Excited levels of a Green–Sellin–Zachor potential, bounded by tangent power laws

In the continuum in three dimensions, H = −½∇² + V(r) in atomic units, with V(r) = −(1 + 12/(1 + 0.5(e^(2r) − 1)))/r. A level (n,ℓ) has n radial nodes and angular momentum ℓ. Bound (1,4), (2,2), (3,1), (4,0), (3,4) and (6,0), with errors relative to each level's binding energy.

Bounds are rounded outwards (lower ones down, upper ones up). Errors and gaps come from the printed numbers; errors marked "under" are worst cases, rounded up.

Here V′ = (1/r + 24/(r(1 + e^(2r))) + 48e^(2r)/(1 + e^(2r))²)/r is positive, and V″ = −2/r³ + 96(r − 1)e^(2r)/(r²(1 + e^(2r))²) − 48/(r³(1 + e^(2r))) − 192e^(4r)/(r(1 + e^(2r))³). If V is a convex function of h(r), each tangent c + a h lies below V and bounds every level from below, by min–max. Concavity gives upper bounds. Any contact radius t is valid. The tables round the best t, and give the tangent's a and c, the level in the potential a h, and the bound that results. Errors are measured from the middle of the node count's intervals, in the last table.

For h = −1/r, rV″ + 2V′ = 96(1 − 2e^(2r)/(1 + e^(2r)))e^(2r)/(1 + e^(2r))² is negative, so V is concave in h. Then a = 1 + 24/(1 + e^(2t)) + 48t e^(2t)/(1 + e^(2t))² and c = 48e^(2t)/(1 + e^(2t))². The Coulomb levels give E ≤ c − 0.5a²/N², with N = n + ℓ + 1. This is best where t³V′ = t(1 + 24/(1 + e^(2t)) + 48t e^(2t)/(1 + e^(2t))²) equals N².
level | N | t | a | c | level of a h | upper | error
(1,4) | 6 | 36 | 1.00000000 | 3×10⁻³⁰ | −0.0138888889 | −0.013888888 | under 0.0002%
(2,2) | 5 | 25 | 1.000 | 9×10⁻²¹ | −0.02000 | −0.0199 | 31%
(3,1) | 5 | 25 | 1.000 | 9×10⁻²¹ | −0.02000 | −0.0199 | 56%
(4,0) | 5 | 25 | 1.000 | 9×10⁻²¹ | −0.02000 | −0.0199 | 65%
(3,4) | 8 | 64 | 1.0000000 | 1×10⁻⁵⁴ | −0.0078125000 | −0.007812499 | 0.00017%
(6,0) | 7 | 49 | 1.000 | 1×10⁻⁴¹ | −0.010204 | −0.0102 | 50%

From below, V ≥ −13/r gives E ≥ −84.5/N²: −2.35 for (1,4), −3.38 for (2,2), −3.38 for (3,1), −3.38 for (4,0), −1.33 for (3,4) and −1.73 for (6,0).

A validated node count gives the true levels. They are shown with the gap between the best bounds above and the uncertified mean radius:
level | E between | envelope gap | ⟨r⟩
(1,4) | −0.01388891 and −0.01388890 | 16800% | 44.0
(2,2) | −0.02864 and −0.02863 | 11700% | 23.0
(3,1) | −0.04550 and −0.04549 | 7390% | 15.7
(4,0) | −0.05683 and −0.05682 | 5910% | 13.3
(3,4) | −0.007812513 and −0.007812511 | 16900% | 86.0
(6,0) | −0.02021 and −0.02020 | 8510% | 37.2

Of the five steps between these levels in order of energy, the envelopes prove none. Concavity in −1/r itself (Baumgartner–Grosse–Martin) puts (3,1) below (2,2) and (4,0) below (3,1), in fact by 0.017 and 0.011.